Eight spin-polarized electrons on Haldane's sphere at 2l = 17 with V₁, V₃, V₅ and V₇ repulsion

N = 8 spin-polarized electrons share the 18 orbitals of one Landau level on a sphere, a finite shell with l = 17/2. That is the value 2l = 2 N + 1 of the anti-Pfaffian ν = 1/2 state. With n_m the number of pairs of angular momentum 2l − m (m odd), and Haldane's pseudopotentials V_m as coefficients,
H = n₁ + 0.6 n₃ + 0.4 n₅ + 0.2 n₇.
Bound the ground-state energy E.

Bounds are rounded outwards (lower ones down, upper ones up), and the certificate's constant down. Gaps come from the printed numbers, and the shares of the excess are rounded to sum to 100%.

The 9 numbers n_m ≥ 0 sum to 28. Spread evenly over the pair states they give 11.822, the mean energy of all 43,758 states. The occupations 110000000111111000 of the L_z orbitals give E ≤ 10.179. An unrestricted determinant (0.1 s) gives E ≤ 10.119. The best vector in 1,514 occupation states (80 ms) gives E ≤ 9.671. Gaps to the best upper bound are given as shares of the 2.151 gained below that mean.

Minimizing ⟨H⟩ over mean n_m, under conditions that every state obeys, bounds E from below. The rank-k density multipole has the square G_k = 8 + 2 Σ R_k(m) n_m ≥ 0, where the 6j symbol in R_k(m) = 18(−1)^m{17/2 17/2 17−m; 17/2 17/2 k} makes it a polynomial in x = (17 − m)(18 − m)/161.5 − 1: R₁ = x, R₂ = (969 x² + 6 x − 323)/640.
With G₁ alone, the minimum 8.086 has n₃ = 310/23 and n₉ = 334/23, where R₁ ≈ 0.300, −0.554 and G₁ = 0. Dually, with rounded multipliers, every V_m ≥ 0.3891 + 0.7022 R₁, and Σ R_k n_m ≥ −4, so E ≥ 28·0.3891 − 4·0.7022 ≥ 8.086.
With G₁ and G₂ alone, the minimum 8.372 has n₁ ≈ 2.19, n₃ ≈ 10.31 and n₉ ≈ 15.51, where R₂ ≈ 0.211, −0.365, −0.045 and G₁ = G₂ = 0. Dually, again with rounded multipliers, every V_m ≥ 0.4349 + 0.7701 R₁ + 0.1812 R₂, so E ≥ 28·0.4349 − 4·0.9513 ≥ 8.372.
With G₁, …, G₄ alone, the minimum 8.518 has n₁ ≈ 1.03, n₃ ≈ 12.48, n₉ ≈ 13.54 and n₁₇ ≈ 0.950, where R₄ ≈ −0.440, 0.031, −0.361, 1.000 and G₁ = G₂ = G₄ = 0.
With G₁, …, G₈ alone, the minimum 8.728 has n₁ ≈ 0.127, n₃ ≈ 14.34, n₉ ≈ 9.54, n₁₁ ≈ 3.09, n₁₃ ≈ 0.691 and n₁₇ ≈ 0.209, where R₈ ≈ −0.116, −0.322, −0.031, 0.310, −0.361, 1.000 and G₁ = G₂ = G₄ = G₇ = G₈ = 0.
Each row gives the bound, and the multipole that its minimum violates most, both from unrounded n_m.
conditions | E ≥ | gap | worst multipole | time
G_k, k ≤ 1 | 8.086 | 74% | G₁₀ = −4.3 | <1 ms
G_k, k ≤ 2 | 8.372 | 60% | G₄ = −4.5 | <1 ms
G_k, k ≤ 3 | 8.372 | 60% | G₄ = −4.5 | <1 ms
G_k, k ≤ 4 | 8.518 | 54% | G₇ = −4.0 | <1 ms
G_k, k ≤ 5 | 8.518 | 54% | G₇ = −4.0 | <1 ms
G_k, k ≤ 6 | 8.518 | 54% | G₇ = −4.0 | <1 ms
G_k, k ≤ 8 | 8.728 | 44% | G₁₀ = −1.6 | <1 ms
G_k, k ≤ 10 | 8.752 | 43% | G₁₅ = −0.50 | 1 ms
G_k, k ≤ 12 | 8.752 | 43% | G₁₅ = −0.50 | 2 ms
G_k, k ≤ 16 | 8.770 | 42% | all ≥ 0 | 2 ms

A rounded certificate for the full linear program subtracts
0.358 G₁ + 0.077 G₂ + 0.007 G₄ + 0.039 G₈ + 0.057 G₁₀ + 0.012 G₁₄ + 0.082 G₁₅
from H, leaving the constant −5.05600 and pair energies ≥ 0.49319. So E ≥ 28·0.49319 − 5.05600 ≥ 8.753. The best trial state's excess of 0.918 over that sits, by unrounded values, in G₁₅ (30%), G₁₀ (19%), G₂ (16%), G₈ (14%), n₁₅ (7%) and G₁₄ (5%), with the other 9% in smaller terms. The unrounded certificate, which isn't printed, proves the stronger 8.770.

For cubic O, O†O + OO† has no three-body part, so it constrains the n_m too. Its positivity for O = a†a†a† (T1: 21 blocks up to 3×3, 30 ms) gives 9.260 (gap 19%). Adding O = a†a†a (T2: 25 blocks up to 9×9, 70 ms) gives 9.433 (gap 11%). In all, 9.433 ≤ E ≤ 9.671, with the lower bound from the run with T2, whose own certificate isn't printed.

The mean n_m at each optimum, and the structure factor from all the unrounded n_m (uncertified):
m | x | spread evenly | linear program | + T1, T2 | best trial
1 | 0.68 | 6.04 | 2.03 | 2.07 | 2.56
3 | 0.30 | 5.31 | 9.97 | 9.25 | 8.31
5 | −0.03 | 4.58 | 0.77 | 2.83 | 3.46
7 | −0.32 | 3.84 | 2.27 | 3.42 | 3.70
9 | −0.55 | 3.11 | 11.68 | 5.72 | 4.87
11 | −0.74 | 2.38 | 0.07 | 2.68 | 2.58
13 | −0.88 | 1.65 | 0.90 | 1.29 | 1.47
15 | −0.96 | 0.92 | 0 | 0.58 | 0.85
17 | −1.00 | 0.18 | 0.33 | 0.17 | 0.19
G_k/8 for k = 1, …, 12, linear program: 0, 0, 1.18, 0, 1.42, 2.36, 0.02, 0, 0.84, 0, 0.11, 1.75.
+ T1, T2: 0.00, 0.13, 0.72, 0.55, 1.50, 1.53, 0.52, 0.32, 0.37, 0.31, 0.49, 0.85.
Best trial: 0.01, 0.24, 0.66, 0.70, 1.29, 1.33, 0.59, 0.39, 0.42, 0.38, 0.52, 0.74.

With the same H and other fluxes:
2l | E ≥ | E ≤
15 | 10.962 | 11.179
16 | 10.167 | 10.271
17 | 9.433 | 9.671
18 | 8.734 | 9.008
The cusp E(16) + E(18) − 2E(17) lies between −0.441 and 0.413, which leaves its sign open.